15 electrons in a two-dimensional parabolic dot

N = 15 electrons have H = Σ½(pᵢ² + rᵢ²) + ΣV(rᵢⱼ) on ℝ², in oscillator units, with V = 2/r for each of 105 pair distances r. The ratio of the oscillator length to the effective Bohr radius is thus 2. E is the ground-state energy.

Bounds are rounded outwards (lower ones down, upper ones up), and the constants in the tangent bound in the safe direction. Gaps come from the printed numbers.

Filling shells gives 2 × 1 + 4 × 2 + 6 × 3 + 3 × 4 = 40 for V = 0, of which 39 is internal. Keeping fractions x of the internal kinetic energy and y of the trap leaves 39√(xy).

Tangent: convexity in r² gives 1/r ≥ 3/(2 × 3.4) − r²/(2 × 3.4³). Over 105 pairs that uses 15 × 2/3.4³ ≤ 0.76329 of the trap, so E ≥ 1 + 39√0.23671 + 315/3.4, at least 112.62.

Pairs: give them 0.4 of the kinetic energy and 0.87 of the trap, as 0.8p²/15 + 0.87r²/30 + 2/r each. Its levels are certified to be at least 0.9895 if even and 0.9947 if odd, and the Young diagram [2⁷,1] allows the most even pairs, (105 − 42)/2 = 31.5. So E ≥ 1 + 39√(0.6 × 0.13) + 31.5 × 0.9895 + 73.5 × 0.9947 ≥ 116.17. Giving them everything, as Hall and Post do, yields 115.47.

Onsager: centre a countercharge 15 on the centre of mass, ρ = 0, with surface density ∝ √(4.5² − ρ²). In the plane its potential is at least 11.25π(1 − ρ²/40.5)/4.5, and its self-energy is 67.5π/4.5. Spreading each electron on a sphere of radius 4.5/√45 costs at most √45/4.5. As field energy is positive, ΣV + 0.77570 × ½Σρᵢ² ≥ 2 × (70.686 − 22.361) up to rounding, so E ≥ 1 + 39√0.22430 + 96.650, at least 116.12.

From above, average the C(8, 3) determinants of least quanta at internal frequency Ω. By relative quanta q, with 1/r in units of √(πΩ/2):
q | pairs | ⟨1/r⟩ | product
0 | 885/64 | 1 | 13.828
1 | 2475/56 | 1/2 | 22.098
2 | 5595/448 | 1/2 | 6.244
3 | 1395/56 | 3/8 | 9.342
4 | 2025/448 | 3/8 | 1.695
5 | 135/28 | 5/16 | 1.507
6 | 15/64 | 5/16 | 0.073
The sum is 54.787, so the energy is 1 + 19.5(Ω + 1/Ω) + 137.331√Ω, and Ω = 0.39 gives E ≤ 144.37.

Relative to the shift 144.37 − 40, the gaps are 30% for the tangent, 27% for pairs and 27% for Onsager, so 116.17 ≤ E ≤ 144.37.

For other N:
N | free | tangent point | tangent bound | radius | Onsager | Ω | upper
7 | 13 | 2.7 | 30.78 | 3.7 | 28.19 | 0.44 | 38.79
14 | 36 | 3.3 | 100.17 | 4.4 | 102.32 | 0.39 | 128.24
16 | 44 | 3.45 | 125.54 | 4.6 | 130.57 | 0.38 | 161.19
30 | 110 | 4.2 | 359.24 | 5.5 | 402.43 | 0.34 | 468.51